Frustrating spins 1/2 on an 11-site fragment of the face-centred cubic lattice

All 11 sites have spin s = 1/2. H = Σ J Sᵢ·Sⱼ over 18 bonds:
J = 1 on 1–5, 2–5, 2–6, 3–6, 3–7, 4–7, 5–8, 5–9, 6–9, 6–10, 7–10, 7–11
J = x on 1–2, 3–4, 5–6, 6–7, 8–9, 10–11
As x rises from 0, bound the first point x* at which the ground state's total spin changes.

Bounds are rounded outwards (lower ones down, upper ones up), and the intercepts and slopes of the states' lines are rounded up. Percentages come from the printed bounds.

Write H = A + xB. For x ≤ 0, Lieb–Mattis applies to the sublattices {1,2,3,4,8,9,10,11} and {5,6,7}, of spins 8×1/2 = 4 and 3×1/2 = 3/2, so S = 5/2. Let E be the lowest energy with S = 5/2, and F that of the other 5 sectors. Certified diagonalization (<0.1 s) gives, at x = 0:
S | multiplets | energy ≥ | slope ⟨B⟩ ≤
1/2 | 132 | −4.047 | 0.824
3/2 | 165 | −4.244 | 1.044
5/2 | 110 | −4.411 | 1.288
7/2 | 44 | −2.398 | 1.344
9/2 | 10 | 0.119 | 1.390
11/2 | 1 | 2.999 | 1.501

Split B into solvable pieces, with S(…) summing spins:
  S₆·S(5,7) ≥ −(1/2)×(1 + 1) = −1
  S₁·S₂ ≥ −(1/2)×(1/2 + 1) = −0.75; likewise S₃·S₄, S₈·S₉ and S₁₀·S₁₁
So B ≥ −1 − 4×0.75 = −4. By Weyl, F ≥ −4.244 − 4x while E's state at x = 0 gives E ≤ −4.41 + 1.288x, so x* ≥ 0.166/5.288 ≥ 0.0313.

E and F are concave, so they lie above their chords and below their states' lines ⟨A⟩ + x⟨B⟩. The spin holds while one of E's lines is under F's chords, and has changed once one of F's lines is under E's chords. A coarse scan first finds the spin changed at x = 0.5, so start there.
x = 0.5: E ≥ −3.801 with line −4.364 + 1.128x, and F ≥ −3.836 (S = 1/2) with line −3.629 − 0.413x.
  −4.364 + 1.128x minus F's chord is −0.12 at 0 and 0.036 at 0.5, so x* ≥ 0.5×0.12/0.156 ≥ 0.384.
  −3.629 − 0.413x minus E's chord is 0.782 at 0 and −0.0345 at 0.5, so x* ≤ 0.5×0.782/0.8165 ≤ 0.479.
x = 0.45: E ≥ −3.858 with line −4.375 + 1.152x, and F ≥ −3.844 (S = 3/2) with line −4.146 + 0.675x.
  [0, 0.45] is safe: at worst, at 0.45, −3.856 < −3.844.
  −4.364 + 1.128x minus F's chord is −0.0124 at 0.45 and 0.036 at 0.5, so x* ≥ 0.45 + 0.05×0.0124/0.0484 ≥ 0.462.
  −3.629 − 0.413x minus E's chord is 0.04315 at 0.45 and −0.0345 at 0.5, so x* ≤ 0.45 + 0.05×0.04315/0.07765 ≤ 0.478.
x = 0.47: E ≥ −3.8348 with line −4.3714 + 1.1421x, and F ≥ −3.8301 (S = 3/2) with line −4.1337 + 0.6462x.
  [0.45, 0.47] is safe: at worst, at 0.47, −3.834 < −3.831.
  −4.3714 + 1.1421x minus F's chord is −0.004513 at 0.47 and 0.03565 at 0.5, so x* ≥ 0.47 + 0.03×0.004513/0.040163 ≥ 0.4733.
  −3.629 − 0.413x minus E's chord is 0.01169 at 0.47 and −0.0345 at 0.5, so x* ≤ 0.47 + 0.03×0.01169/0.04619 ≤ 0.4776.
x = 0.48: E ≥ −3.8234 with line −4.3691 + 1.1372x, and F ≥ −3.8289 (S = 1/2) with line −3.6867 − 0.2959x.
  −4.3691 + 1.1372x minus F's chord is −0.004516 at 0.47 and 0.005656 at 0.48, so x* ≥ 0.47 + 0.01×0.004516/0.010172 ≥ 0.4744.
  −3.6867 − 0.2959x minus E's chord is 0.009027 at 0.47 and −0.005332 at 0.48, so x* ≤ 0.47 + 0.01×0.009027/0.014359 ≤ 0.4763.
x = 0.475: E ≥ −3.8291 with line −4.3703 + 1.1397x, and F ≥ −3.8275 (S = 1/2) with line −3.7004 − 0.2672x.
  [0.47, 0.475] is safe: at worst, at 0.475, −3.8289 < −3.8275.
  −4.3703 + 1.1397x minus F's chord is −0.0014425 at 0.475 and 0.005656 at 0.48, so x* ≥ 0.475 + 0.005×0.0014425/0.0070985 ≥ 0.4760.

So 0.4760 ≤ x* ≤ 0.4763. The width is 0.063% of the lower end, and Weyl's bound reached 6.6% of that end. To first order in x, S = 3/2 would cross at (−4.244 + 4.411)/(1.288 − 1.044) ≈ 0.684. Classical spins start to cant near 0.423. Further diagonalization finds a ground state with S = 1/2 at x = 0.478, 0.5, 1, 1.5, 2, 3, 5 and 10.